O(3) quantum rotors on the nbo net

Each site of the infinite nbo net (the face and edge centres of a cubic lattice, with square-planar bonds) has a unit vector n with 3 components, whose squared angular momentum L² has levels l(l + 1). A site has 4 neighbours.
H = ½ Σ L_i² − 2 Σ_⟨ij⟩ n_i·n_j.
Bound the ground-state energy per site, e.

Bounds are rounded outwards (lower ones down, upper ones up). Gaps come from the printed bounds.

Write the coupling as −4n·γn, where the matrix γ has 1/4 on bonds. Then −1 ≤ γ ≤ 1, and dropping L² gives e ≥ −4. Next give each bond the share |γ_ij| of its ends' kinetic energy. Its ground state is rotation invariant, and there it is |γ_ij| times the pendulum L² − 8 cos θ, with cos θ = n_i·n_j, which is tridiagonal on the zonal harmonics C_l, since cos θ C_l = ((l + 1)C_(l+1) + l C_(l−1))/(2l + 1). Its off-diagonal entries are negative, so putting any positive numbers in place of the C_l bounds it by the least ratio of a row's value to its C_l. Successive ratios C_l/C_(l−1) = 0.565, 0.338, 0.219, 0.178, 1, 1, … give at least −4.524. The shares add up to ½ per site, so e ≥ −2.262.

Completing a square gives L_i² ≥ div F_i − F_i² for any tangent field F_i. For a matrix B = b(γ), let F_i be the part of (Bn)_i tangent to the sphere, and s = n_i·(Bn)_i. Then L_i² ≥ 2(B_ii − s) + s² − (Bn)_i², and s² − 2s ≥ −1. What is left of H is a quadratic form in unit vectors, which its extreme eigenvalue bounds, so
e ≥ tr b − 1/2 − ½ max(b² + 8γ),
with the trace taken per site and the maximum over −1 ≤ γ ≤ 1. Closed walks give tr γ² = 4/4² = 1/4, tr γ⁴ = 28/4⁴ and tr γ⁶ = 248/4⁶, while tr γ = tr γ³ = tr γ⁵ = 0.
b = 2.31 − 1.73γ has tr b = 2.31 and b² + 8γ = 5.3361 + 0.0074γ + 2.9929γ² ≤ 8.337, so e ≥ −2.359.
b = 2.8 − 1.7γ − 0.85γ² has tr b = 2.5875 and b² + 8γ = 7.84 − 1.52γ − 1.87γ² + 2.89γ³ + 0.7225γ⁴ ≤ 8.063, so e ≥ −1.944.
b = 2.83 − 1.41γ − 0.75γ² − 0.51γ³ has tr b = 2.6425 and b² + 8γ = 8.0089 + 0.0194γ − 2.2569γ² − 0.7716γ³ + 2.0007γ⁴ + 0.765γ⁵ + 0.2601γ⁶ ≤ 8.026, so e ≥ −1.871.
The spherical model's b = √(8 − 8γ) has tr b ≥ 2.7206 by Gauss quadrature, so e ≥ −1.780, which is the spin-wave energy less 1/2.

From above, independent rotors with |ψ|² = exp(κ cos θ) have ⟨cos θ⟩ = m(κ) = coth κ − 1/κ and energy ¼κm − 4m². At κ = 5.1, m = 0.8040 and e ≤ −1.560. The bound from a Jastrow state, |ψ|² = exp(−0.49 × potential energy), is only −0.562.

The table collects the lower bounds, by the degree of b. Gaps to −1.560 are relative to the best trial state's |e|, 1.560.
method | e ≥ | gap | seconds
single bonds | −2.262 | 45% | –
degree 1 | −2.359 | 51% | 0.006
degree 2 | −1.944 | 25% | 0.01
degree 3 | −1.871 | 20% | 0.01
degree 5 | −1.800 | 15% | 0.02
degree 8 | −1.784 | 14% | 0.06
square root | −1.780 | 14% | 0.1
So −1.780 ≤ e ≤ −1.560. Second-order perturbation theory gives −(2 × 4)/6 ≈ −1.333, above a trial state. Spin waves give −4 + 2.721 ≈ −1.28, above a trial state.

With the coupling scaled, and the better lower bound's gap relative to the size of the upper bound:
factor | e ≥ (bonds) | e ≥ (square root) | e ≤ | state | gap
1/8 | −0.0790 | −0.0313 | −0.0196 | Jastrow | 60%
1/4 | −0.279 | −0.140 | −0.069 | Jastrow | 103%
1/2 | −0.855 | −0.577 | −0.401 | product | 44%
2 | −5.432 | −4.653 | −4.383 | product | 6.2%
4 | −12.26 | −11.06 | −10.72 | product | 3.2%
16 | −56.28 | −53.62 | −53.06 | product | 1.1%